The Neumann gap of a polyomino of 21 squares

· · · A · · ·
· · B C · · ·
· D E F · G H
I J K L M N ·
O · P Q R · ·
· · · S · · ·
· · T U · · ·

With ∂ψ/∂n = 0 on the boundary of these 21 unit squares, the continuum −∇² has λ₁ = 0. Bound λ₂. How good are the upper bounds from its area and moments?

Bounds are rounded outwards (lower ones down, upper ones up). Widths and ratios come from the printed bounds.

Let m be the mean of ψ on a square. Over adjacent pairs, Σ(m − m′)² ≤ ∫|∇ψ|², and the variance within the squares is at most ∫|∇ψ|²/π². Adding the variances between and within them gives 1/λ₂ ≤ 1/a + 1/π², where a is the gap of the squares' graph Laplacian.

Dropping BE, DJ, EK, PQ and QR leaves a tree. Join every pair of squares by its path. By Cauchy–Schwarz, 21/a is at most the largest total length of the paths through one link.

link | smaller side | sizes | each side's summed distances to it | total length
FL | ABCDEF | 6, 15 | 8, 34 | 6×15 + 15×8 + 6×34 = 414
KL | IJKOP | 5, 16 | 7, 36 | 5×16 + 16×7 + 5×36 = 372
LM | GHMNR | 5, 16 | 7, 36 | 5×16 + 16×7 + 5×36 = 372
LQ | QSTU | 4, 17 | 6, 38 | 4×17 + 17×6 + 4×38 = 322
QS | STU | 3, 18 | 3, 55 | 3×18 + 18×3 + 3×55 = 273
JK | IJO | 3, 18 | 3, 53 | 3×18 + 18×3 + 3×53 = 267
MN | GHN | 3, 18 | 3, 53 | 3×18 + 18×3 + 3×53 = 267
CF | ABC | 3, 18 | 2, 52 | 3×18 + 18×2 + 3×52 = 246
SU | TU | 2, 19 | 1, 73 | 2×19 + 19×1 + 2×73 = 203
GN | GH | 2, 19 | 1, 71 | 2×19 + 19×1 + 2×71 = 199
IJ | IO | 2, 19 | 1, 71 | 2×19 + 19×1 + 2×71 = 199
EF | DE | 2, 19 | 1, 54 | 2×19 + 19×1 + 2×54 = 165
TU | T | 1, 20 | 0, 92 | 20 + 92 = 112
GH | H | 1, 20 | 0, 90 | 20 + 90 = 110
IO | O | 1, 20 | 0, 90 | 20 + 90 = 110
DE | D | 1, 20 | 0, 73 | 20 + 73 = 93
AC | A | 1, 20 | 0, 71 | 20 + 71 = 91
BC | B | 1, 20 | 0, 71 | 20 + 71 = 91
KP | P | 1, 20 | 0, 58 | 20 + 58 = 78
MR | R | 1, 20 | 0, 58 | 20 + 58 = 78

So a ≥ 7/138 and λ₂ ≥ 0.0504. The full Laplacian has the diagonal (1, 2, 3, 2, 4, 3, 2, 1, 2, 3, 4, 4, 3, 2, 1, 2, 4, 2, 2, 1, 2). With 0.137 taken off it, the pivots are 0.863, 1.86, 1.17, 1.86, 2.54, 1.17, 1.86, 0.326, 1.86, 1.59, 2.02, 1.51, 2.20, −0.012, 1.64, 2.25, 3.97, 0.171, 1.51, 0.863, 0.040. Only N's is negative, so a > 0.137 and λ₂ ≥ 0.135. From above, try a bilinear ψ with these corner values:

  ·   ·   · −15 −15   ·   ·   ·
  ·   · −13 −14 −14   ·   ·   ·
  · −13 −12 −11 −10  21  22  24
−19 −15 −11  −6   1  16  21  24
−20 −18  −7  −1   6  12  17   ·
−20 −21  −1   5   9   9   ·   ·
  ·   ·  18  15  14   ·   ·   ·
  ·   ·  18  17  17   ·   ·   ·

Summed from A to U, ∫|∇ψ|² = (6 + 28 + 76 + 48 + 124 + 516 + 124 + 40 + 82 + 388 + 304 + 444 + 744 + 246 + 24 + 432 + 312 + 90 + 376 + 34 + 40)/6 = 2239/3, ∫ψ² = (7572 + 5638 + 5440 + 5874 + 3658 + 1770 + 14458 + 18652 + 11704 + 6034 + 1558 + 222 + 3108 + 9924 + 14052 + 252 + 966 + 2952 + 4342 + 10420 + 8950)/36 = 68773/18 and ∫ψ = −1. Without its mean, ψ gives λ₂ ≤ 0.196. On triangles of diameter h, Crouzeix–Raviart elements with Liu's correction, and conforming linear ones, give these lower and upper bounds:

h | edges | lower | upper | width/upper | time
1 | 143 | 0.152 | 0.200 | 24% | 10 ms
1/2 | 538 | 0.165 | 0.184 | 10% | 20 ms
1/4 | 2084 | 0.1705 | 0.1779 | 4.2% | 50 ms
1/8 | 8200 | 0.1726 | 0.1756 | 1.7% | 0.4 s (also bounding λ₃ to λ₆)

From the picture's lower left corner, the centroid is (45/14, 7/2), the variances of x and y are 467/196 and 199/84, and their covariance is 2/7. So x + y, less its mean, gives λ₂ ≤ 0.376, which is 2.1 times the table's 0.1756. The disc of equal area (Szegő–Weinberger) gives 1.8412²π/21 ≤ 0.508, or 2.9 times.